Eight neutrons in the 0j15/2 shell with pairing and a quadrupole force: bounds on the lowest I = 0 level

Eight neutrons occupy one j = 15/2 orbit, a finite basis of 16 states. In MeV,
H = −3 n₀ − 0.86 n₂ − 0.56 n₄ − 0.17 n₆ + 0.22 n₈ + 0.48 n₁₀ + 0.43 n₁₂ − 0.14 n₁₄,
where n_J counts the pairs of angular momentum J = 0, 2, …, 14. The pair energies are those of a quadrupole–quadrupole attraction, rounded, with a further 2 MeV of attraction for J = 0. Bound E, the lowest of the seven levels with total spin I = 0.

After allowing for any numerical error, bounds are rounded outwards (lower ones down, upper ones up), and the certificate's collected terms down. Gaps and percentages come from the printed numbers.

⟨H⟩ depends only on the mean n_J ≥ 0, so minimizing it under any conditions that every state obeys bounds E from below. There are 8·7/2 = 28 pairs, so E ≥ 28·(−3) = −84. Written as a sum over pairs, I² fixes X = 6 n₂ + 20 n₄ + 42 n₆ + 72 n₈ + 110 n₁₀ + 156 n₁₂ + 210 n₁₄ at I(I + 1) + 8·6·j(j + 1) = 3060. These sum rules give −42.33, at n₀ = 94/7 and n₁₄ = 102/7.

The square of the rank-k multipole operator (k = 2, …, 15) can't be negative. Recoupled into pairs, it is G_k = 8 + 2 Σ R_k(J) n_J ≥ 0, with R_k(J) = −16{15/2 15/2 J; 15/2 15/2 k} (a 6j symbol). With v particles unpaired (the seniority), the quasi-spin Casimir gives n₀ = (8 − v)(10 − v)/32. The levels divide into 1 with v = 0, 2 with v = 4, 3 with v = 6 and 1 with v = 8, so n₀ ≤ 5/2.

Of these 15 inequalities the minimum violates eight. Each step imposes the violated one that raises the bound most. Only the closest runners-up are named, and bounds come from the unrounded minima.
1. G₁₅ ≈ 8 − 2 n₀ − 1.3725 n₂ − 0.5635 n₄ − 0.1342 n₆ − 0.0175 n₈ − 0.0011 n₁₀ − 3×10⁻⁵ n₁₂ − 2×10⁻⁷ n₁₄ is −18.9 there. Imposing G₁₅ ≥ 0 gives E ≥ −13.28, at n₀ ≈ 3.14, n₆ ≈ 12.86 and n₁₄ ≈ 12.00. In its place, G₃ (which was −27) would give −17.24, n₀ ≤ 5/2 would give −19.17 and G₅ (which was −32) would give −20.75.
2. G₄ = 8 + (529074 n₀ + 297882 n₂ − 57214 n₄ − 233478 n₆ − 82278 n₈ + 179010 n₁₀ + 85722 n₁₂ − 248430 n₁₄)/264537 is −8.3 there. Imposing G₄ ≥ 0 gives E ≥ −10.75, at n₀ ≈ 3.35, n₆ ≈ 9.69, n₁₀ ≈ 4.89 and n₁₄ ≈ 10.07. In its place, G₇ (which was −10) would give −11.76, G₁₃ (which was −8.0) would give −12.01 and n₀ ≤ 5/2 would give −12.58.
3. G₁₃ ≈ 8 − 2 n₀ + 0.4471 n₂ + 0.474 n₄ − 0.7567 n₆ − 0.5047 n₈ − 0.0927 n₁₀ − 0.0054 n₁₂ − 0.0001 n₁₄ is −6.5 there. Imposing G₁₃ ≥ 0 gives E ≥ −9.74, at n₀ ≈ 2.41, n₄ ≈ 4.14, n₆ ≈ 6.19, n₁₀ ≈ 4.86 and n₁₄ ≈ 10.39. In its place, n₀ ≤ 5/2 would give −9.84.
4. G₅ = 8 − (25194 n₀ + 9386 n₂ − 8758 n₄ − 7462 n₆ + 6738 n₈ + 4914 n₁₀ − 9438 n₁₂ + 11154 n₁₄)/12597 is −1.4 there. Imposing G₅ ≥ 0 gives E ≥ −9.63, at n₀ ≈ 2.402, n₄ ≈ 4.159, n₆ ≈ 6.312, n₁₀ ≈ 4.148, n₁₂ ≈ 0.9252 and n₁₄ ≈ 10.053.
5. G₇ ≈ 8 − 2 n₀ + 0.0706 n₂ + 0.7365 n₄ − 0.6279 n₆ + 0.0953 n₈ + 0.3192 n₁₀ − 0.4519 n₁₂ − 0.3395 n₁₄ is −0.21 there. Imposing G₇ ≥ 0 gives E ≥ −9.61, at n₀ ≈ 2.3783, n₄ ≈ 4.2683, n₆ ≈ 6.2140, n₁₀ ≈ 4.1798, n₁₂ ≈ 0.88266 and n₁₄ ≈ 10.0770.
6. G₃ = 8 − (881790 n₀ + 642694 n₂ + 194470 n₄ − 236642 n₆ − 400722 n₈ − 164970 n₁₀ + 294294 n₁₂ + 248430 n₁₄)/440895 is −0.0073 there. Imposing G₃ ≥ 0 gives E ≥ −9.61, at n₀ ≈ 2.377, n₄ ≈ 4.265, n₆ ≈ 6.217, n₁₀ ≈ 4.183, n₁₂ ≈ 0.8815 and n₁₄ ≈ 10.076.
Now all 15 hold, and G₁₅ and G₁₃ are no longer tight. For a certificate, subtract the conditions with rounded multipliers, collect terms, and give all 28 pairs the lowest coefficient:
H ≥ H − 0.2906 G₄ − 0.4729 G₅ − 0.1901 G₇ − 0.7142 G₃ − 0.008787 (X − 3060)
≥ 13.5458 − 0.8268 n₀ + 0.1400 n₂ − 0.8267 n₄ − 0.8267 n₆ − 0.7366 n₈ − 0.8267 n₁₀ − 0.8267 n₁₂ − 0.8267 n₁₄
≥ 13.5458 − 28·0.8268 ≥ −9.61.
Leaving out one group at a time, the linear program falls to −19.17 without the odd-rank G_k and to −11.45 without the even-rank G_k, and can spare seniority.

Trial states in this sector bound E from above. The one of seniority 0, with n_J ≈ 2.50, 1.07, 1.93, 2.79, 3.64, 4.50, 5.36, 6.21, gives E ≤ −5.57. One of greatest G₂, with n_J ≈ 1.82, 0.80, 3.50, 3.49, 3.26, 3.43, 4.22, 7.47, gives E ≤ −5.57. The best I = 0 vector in 526 determinants (20 ms), with n_J ≈ 2.32, 0.81, 2.78, 3.20, 3.49, 3.73, 4.61, 7.07, gives E ≤ −6.19. The best vector's excess of 3.42 MeV over −9.61 comes from the certificate's terms (multiplier times value in the unrounded state), led by 0.2906·6.40 for G₄ (54%), 0.9668·0.811 for n₂ (23%), 0.0902·3.49 for n₈ (9%), 0.4729·0.467 for G₅ (6%) and 0.7142·0.183 for G₃ (4%).

For O of the form a†a†a† (T1) or a†a†a (T2), the three-body terms of O†O + OO† ≥ 0 cancel, which leaves 40 matrix conditions on the n_J, of size ≤ 8. Step 6 violates 33, above all T2 at rank 9/2. That one implies 12 n₀ + 23 n₂ + 25 n₄ + 15 n₆ + 6 n₈ + 17 n₁₀ + 101 n₁₂ − 79 n₁₄ ≥ 0, where step 6 has −407, and this cut alone gives −8.34. With all 40, a minimum (uncertified) has n_J ≈ 2.26, 0.74, 3.04, 3.20, 3.60, 3.40, 4.49, 7.27.
conditions | E ≥ | gap | time
sum rules | −42.33 | 477% | <1 ms
linear program | −9.61 | 45% | 2 ms
+ T1 | −7.20 | 13% | 30 ms
+ T2 | −6.34 | 2.0% | 70 ms
Gaps to the upper bound are shares of the 7.58 MeV of binding below 1.39, the mean energy of all states. So −6.34 ≤ E ≤ −6.19 MeV, with the lower bound from the T2 row, whose own certificate isn't printed.

Nearby spins have these numbers of levels, two lower bounds and upper bound.
I | levels | linear program | + T1, T2 | E ≤
0 | 7 | −9.61 | −6.34 | −6.19
1 | 4 | −5.38 | −2.63 | 1.02
2 | 16 | −7.88 | −5.20 | −4.51
3 | 13 | −6.34 | −3.66 | −1.53
4 | 25 | −7.80 | −5.16 | −3.11
5 | 21 | −6.24 | −3.62 | −2.02
6 | 31 | −7.67 | −5.10 | −2.95
7 | 26 | −6.08 | −3.55 | −1.94
The ground state lies at or below −6.19. Run on all 32 possible spins, listed or not, the linear program leaves I = 0, 2, 3, 4, 5, 6, 8, 10, 12 or 14 for it, the least bound among the rest being −6.08 at I = 7. Adding T1 and T2 proves that I = 0, the least bound among the rest being −5.89 at I = 9, where only the linear program was run.